Bounds on the charge gap of maleic anhydride in the Pariser–Parr–Pople model

The molecule is C₄H₂O₃, with the SMILES O=C1C=CC(=O)O1. Its seven heavy atoms, numbered in that order, have one π orbital each, and the seven bonds are 1–2–3–4–5–6, 2–7 and 5–7. The Hamiltonian is H = −t Σ hᵢⱼ + Σ εᵢnᵢ + U Σ nᵢ↑nᵢ↓ + Σ Vᵢⱼ(nᵢ − zᵢ)(nⱼ − zⱼ), where hᵢⱼ = Σσ (c†ᵢσ cⱼσ + h.c.) hops along a bond. Here t = 2.4 eV and U = 11.26 eV. The site energy εᵢ is −4 eV on oxygens 1 and 6, −12 eV on oxygen 7, and 0 elsewhere. The core charge zᵢ is 2 on atom 7, and 1 elsewhere. The geometry is idealized as flat, with bonds of 1.4 Å, regular rings and radial bonds from the rings. The last sum has each pair of atoms once. At r Å apart, Vᵢⱼ is Ohno's form U/√(1 + (Ur/14.4)²) rounded to 0.01 eV, which at the shortest distances gives 7.59 eV at 1.40 Å, 5.54 eV at 2.265 Å and 5.14 eV at 2.49 Å.

E(N) is the lowest energy of this finite lattice model with N π electrons and any spin. We bound Δ = E(9) + E(7) − 2E(8), the model's ionization energy less its electron affinity.

Bounds are rounded outwards (lower ones down, upper ones up). Differences and percentages come from the printed numbers.

The Hückel levels are −12.9770, −5.2735, −5.1938, −2.9811, −0.4263, 2.7520 and 4.0998 eV, so eight free electrons close a shell below a gap of 2.5548 eV. Atom by atom, the frontier orbitals are (0.34, −0.15, −0.60, −0.60, −0.15, 0.34, 0.08) at −2.9811 eV and (0.32, −0.48, −0.41, 0.41, 0.48, −0.32, 0) at −0.4263 eV. The interaction alone is least for occupations such as 1210210, 1211210 and 2211210, with 7, 8 and 9 electrons.

energy | N = 7 | N = 8 | N = 9 | second difference
free electrons | −49.8697 | −52.8508 | −53.2771 | 2.5548
least interaction energy | −4.35 | −2.3 | 10.02 | 10.27
best determinant found (upper bounds) | −34.724 | −35.276 | −28.371 | 7.457
Lanczos vector (upper bounds) | −35.465 | −36.046 | −28.714 | 7.913

The Lanczos vectors have spins 1/2, 0 and 1/2. To prove Δ > 0, lower bounds on E(7) and E(9) must add up to more than 2×(−36.046) = −72.092 eV. For each N we minimize ⟨H⟩ over moments for which ⟨A†B⟩ is a positive semidefinite matrix and ⟨A†(Σnᵢ − N)⟩ = 0, averaging over the symmetry (1↔6, 2↔5, 3↔4), and verify the dual solution in interval arithmetic. For N = 7 and 9 every multiplet has a member with total Sᶻ = ½, so that is fixed too. Rung 0 draws A and B from 1, cᵢσ, nᵢ, nᵢ↑nᵢ↓, cᵢ↑cᵢ↓ and the spins Sᵢ, and each later rung adds a family, all together with adjoints, spin-rotated images and i ↔ j.

rung | added | most moments | seconds | E(7) ≥ | E(8) ≥ | E(9) ≥ | Δ ≥ | Δ ≤
0 | – | 159 | 0.2 | −40.342 | −39.888 | −31.900 | −0.150 | 15.597
1 | nᵢ↓cᵢ↑ on the 7 atoms | 225 | 0.4 | −37.756 | −37.848 | −30.611 | 3.725 | 11.517
2 | c†c and cc on all 21 pairs (the D, Q and G conditions) | 1089 | 16 | −35.641 | −36.147 | −28.776 | 7.675 | 8.115
3 | Sᶻᵢcⱼ↑ + S⁻ᵢcⱼ↓ on the 7 bonds | 1239 | 20 | −35.635 | −36.141 | −28.776 | 7.681 | 8.103
4 | nᵢcⱼ↑ on the 7 bonds | 1512 | 25 | −35.620 | −36.127 | −28.773 | 7.699 | 8.075
5 | c†ⱼ↓cᵢ↑cᵢ↓ on the 7 bonds | 1872 | 28 | −35.604 | −36.118 | −28.769 | 7.719 | 8.057
6 | Sᶻᵢcₖ↑ + S⁻ᵢcₖ↓ on the 9 pairs i, k two bonds apart | 2504 | 57 | −35.581 | −36.101 | −28.760 | 7.751 | 8.023

Rung 1 is the first to prove Δ > 0. By the last, eight electrons are favoured over both 7 and 9 for every chemical potential between −36.046 + 35.581 = −0.465 and −28.760 + 36.046 = 7.286 eV. From rung 1 on, the interaction provably widens the free gap of 2.5548 eV. Rung 2 shows that the determinants' 7.457 eV is too low. The last brackets on the three energies are 0.116, 0.055 and 0.046 eV wide, which makes that on Δ 0.272 eV wide, or 3.4% of the trial states' |Δ|.

Rung 6 gives these bounds when it is told less about the sector.

rung 6 with | E(7) ≥ | E(8) ≥ | E(9) ≥ | Δ ≥ | Δ ≤
no condition on Sᶻ | −35.666 | −36.101 | −28.799 | 7.627 | 8.023
only ⟨Σnᵢ⟩ = N | −35.668 | −36.108 | −28.802 | 7.622 | 8.037

These are some of the last rung's uncertified moments, with the symmetry-averaged trial states' in brackets.

moment | N = 7 | N = 8 | N = 9
⟨n₁⟩ | 1.031 (1.030) | 1.405 (1.409) | 1.702 (1.705)
⟨n₂⟩ | 0.799 (0.795) | 0.760 (0.754) | 0.813 (0.808)
⟨n₃⟩ | 0.879 (0.881) | 0.972 (0.971) | 1.123 (1.124)
⟨n₇⟩ | 1.582 (1.588) | 1.725 (1.732) | 1.724 (1.726)
Σ⟨nᵢ↑nᵢ↓⟩ | 1.372 (1.410) | 2.171 (2.191) | 2.970 (2.989)